Magnetization curves of an Ising model on the hexagonal lattice of chains, with J₁, J₂ and J₃

The infinite hexagonal lattice of chains consists of the integer points (x, y, z), with metric R² = 3x² + 3xy + 3y² + 2z². Each site has a spin σ = ±1, and H = Σ J σᵢσⱼ, counting each pair once, with couplings labelled by symmetry class.

class | R² | example | pairs per site
1 | 2 | (0,0,0) to (0,0,1) | 1
2 | 3 | (0,0,0) to (1,0,0) | 3
3 | 5 | (0,0,0) to (1,0,1) | 6

Bound the least energy per site E₀ at each magnetization M from 0 to 1, for (J₁, J₂, J₃) = (3, 2, −1), (20, 9, 6), (4, 4, 3), (3, 2, 1) and (−4, −1, 2).

With spatial averages M = ⟨σ⟩ and C = ⟨σᵢσⱼ⟩, the energy per site is E = J₁C₁ + 3J₂C₂ + 6J₃C₃. An inequality that holds in every state of a small cluster can be averaged over all the cluster's symmetry images. That makes it a linear constraint on these moments in any configuration, periodic or not. Below, a, b, c, … are the values on a cluster's sites, in order, and brackets give the classes of their pairs. Coexisting domains of two structures attain the chord between their points (M, E). Kanamori's method proves a chord to be E₀ by writing E minus the chord as a sum of nonnegative terms.

For (3, 2, −1), E = 3C₁ + 6C₂ − 6C₃. A search of periodic cells suggests these structures, with moments (M, C₁, C₂, C₃):
I: σ = −1 only where y + z ≡ 0 mod 2 (2-site cell); (0, −1, −1/3, 1/3); E = −7
II: σ = −1 only where x − y − z ≡ 0 mod 3 (3-site cell); (1/3, −1/3, −1/3, 1/3); E = −5
III: σ = +1 everywhere; (1, 1, 1, 1); E = 3

On the pair a (0,0,0), b (0,0,1) [in class 1], L₁ = ⟨(1−a)(1−b)⟩ = 1 − 2M + C₁ ≥ 0.
On the triangle a (0,0,0), b (0,1,0), c (1,0,1) [ab in class 2; ac, bc in 3], ⟨(a+b−c)²⟩ = 3 + 2C₂ − 4C₃ ≥ 1, as the sum is odd, so L₂ = 1 + C₂ − 2C₃ ≥ 0.
On (0,0,0), (1,0,0), (0,1,0) [all pairs in class 2], (a+b+c)² ≥ 1 gives L₃ = 1 + 3C₂ ≥ 0.
Chord I–II is exact, as E − (6M − 7) = 3L₁ + 3L₂ + L₃ ≥ 0.
On (0,0,0), (1,0,0) [in class 2], L₄ = ⟨(1−a)(1−b)⟩ = 1 − 2M + C₂ ≥ 0.
Chord II–III is exact, as E − (12M − 9) = 3L₁ + 3L₂ + 3L₄ ≥ 0.

So in a field, with energy E − hM, M = 0 for 0 < h < 6, M = 1/3 for 6 < h < 12 and M = 1 for h > 12. A linear program at fixed M also bounds E₀, starting from the range that the one-site moment leaves each term alone (Fréchet's inequalities). The table gives its bound at the M of I and II as larger clusters are admitted, and the worst gap there, relative to the 7 by which I beats a random arrangement with the same M, which has E = 0.

M | 0 | 1/3 | gap
each term alone (Fréchet) | −15 | −9 | 114%
plus L on ≤ 3 sites | −7 | −5 | 0

For (20, 9, 6), E = 20C₁ + 27C₂ + 36C₃. The candidates are:
IV: σ = −1 only where z ≡ 0 mod 2 (2-site cell); (0, −1, 1, −1); E = −29
V: σ = −1 only where 2x − 2y + 3z ≡ 0, 2 mod 6 (6-site cell); (1/3, −1/3, 1/3, −1/3); E = −29/3
VI: σ = −1 only where 4x − 4y + 3z ≡ 0, 2 mod 12 (12-site cell); (2/3, 1/3, 1/3, 1/3); E = 83/3
III: M = 1, E = 83

On the rectangle a (0,0,0), b (1,0,0), c (0,0,1), d (1,0,1) [ac, bd in 1; ab, cd in 2; ad, bc in 3], ⟨(a+b+c+d−1)²⟩ = 5 − 8M + 4C₁ + 4C₂ + 4C₃ ≥ 1, so L₅ = 1 − 2M + C₁ + C₂ + C₃ ≥ 0.
On the tetrahedron a (0,0,0), b (0,1,0), c (0,0,1), d (1,0,1) [ac in 1; ab, cd in 2; ad, bc, bd in 3], ⟨(a+b+c+d−1)²⟩ = 5 − 8M + 2C₁ + 4C₂ + 6C₃ ≥ 1, so L₆ = 2 − 4M + C₁ + 2C₂ + 3C₃ ≥ 0.
Chord IV–V is exact, as E − (58M − 29) = 2L₁ + 9L₅ + 9L₆ ≥ 0.
On (0,0,0), (1,0,1) [in class 3], L₇ = ⟨(1−a)(1−b)⟩ = 1 − 2M + C₃ ≥ 0.
On a (0,0,0), b (1,0,0), c (0,1,0), d (0,0,1), e (1,0,1), f (0,1,1) [ad, be, cf in 1; ab, ac, bc, de, df, ef in 2; ae, af, bd, bf, cd, ce in 3], ⟨(a+b+c+d+e+f−3)²⟩ = 15 − 36M + 6C₁ + 12C₂ + 12C₃ ≥ 1, so L₈ = 7 − 18M + 3C₁ + 6C₂ + 6C₃ ≥ 0.
Chord V–VI is exact, as E − (112M − 47) = (13/2)L₁ + 9L₇ + (9/2)L₈ ≥ 0.
Chord VI–III is exact, as E − (166M − 83) = 20L₁ + 27L₄ + 36L₇ ≥ 0.
So M = 0 for 0 < h < 58, M = 1/3 for 58 < h < 112, M = 2/3 for 112 < h < 166 and M = 1 for h > 166. At M = 0 the linear program's bound, with Fréchet's inequalities always kept, drops from −29 to −33 without L₅ and −115/3 without L₆. No other single L matters there.

For (4, 4, 3), E = 4C₁ + 12C₂ + 18C₃. The candidates are:
IV: M = 0, E = −10
VII: σ = −1 only where x − y ≡ 0 mod 3 (3-site cell); (1/3, 1, −1/3, −1/3); E = −6
VI: M = 2/3, E = 34/3
III: M = 1, E = 34

On the sites of L₂, (a+b+c)² ≥ 1 gives L₉ = 1 + C₂ + 2C₃ ≥ 0.
On the sites of L₈, ⟨(a+b+c+d+e+f−1)²⟩ = 7 − 12M + 6C₁ + 12C₂ + 12C₃ ≥ 1, so L₁₀ = 1 − 2M + C₁ + 2C₂ + 2C₃ ≥ 0.
Chord IV–VII is exact, as E − (12M − 10) = 2L₇ + 4L₉ + 4L₁₀ ≥ 0.
Chord VII–VI is exact, as E − (52M − 70/3) = 4L₄ + 10L₇ + (4/3)L₈ ≥ 0.
Chord VI–III is exact, as E − (68M − 34) = 4L₁ + 12L₄ + 18L₇ ≥ 0.
So M = 0 for 0 < h < 12, M = 1/3 for 12 < h < 52, M = 2/3 for 52 < h < 68 and M = 1 for h > 68. At M = 0 the linear program's bound drops from −10 to −14 without L₉ and −34/3 without L₁₀. No other single L matters there.

For (3, 2, 1), E = 3C₁ + 6C₂ + 6C₃. The candidates are:
I: M = 0, E = −3
II: M = 1/3, E = −1
VI: M = 2/3, E = 5
III: M = 1, E = 15

Chord I–II is exact, as E − (6M − 3) = 3L₁₀ ≥ 0.
Chord II–VI is exact, as E − (18M − 7) = L₈ ≥ 0.
Chord VI–III is exact, as E − (30M − 15) = 3L₁ + 6L₄ + 6L₇ ≥ 0.
So M = 0 for 0 < h < 6, M = 1/3 for 6 < h < 18, M = 2/3 for 18 < h < 30 and M = 1 for h > 30. At M = 0 the linear program's bound drops from −3 to −5 without L₁₀. No other single L matters there.

For (−4, −1, 2), E = −4C₁ − 3C₂ + 12C₃. The candidates are:
IV: M = 0, E = −11
VII: M = 1/3, E = −7
III: M = 1, E = 5

On (0,0,0), (1,0,0), (0,0,1) [ac in 1; ab in 2; bc in 3], (b+c−a)² ≥ 1 gives L₁₁ = 1 − C₁ − C₂ + C₃ ≥ 0.
Chord IV–VII is exact, as E − (12M − 11) = 6L₇ + L₉ + 4L₁₁ ≥ 0.
Chord VII–III is exact, as E − (18M − 13) = 9L₇ + 3L₁₁ + (1 − C₁) ≥ 0.
So M = 0 for 0 < h < 12, M = 1/3 for 12 < h < 18 and M = 1 for h > 18. At M = 0 the linear program's bound drops from −11 to −19 without L₁₁. No other single L matters there.

The searches whose results were kept took 0.03 s, with candidate clusters and inequalities already listed.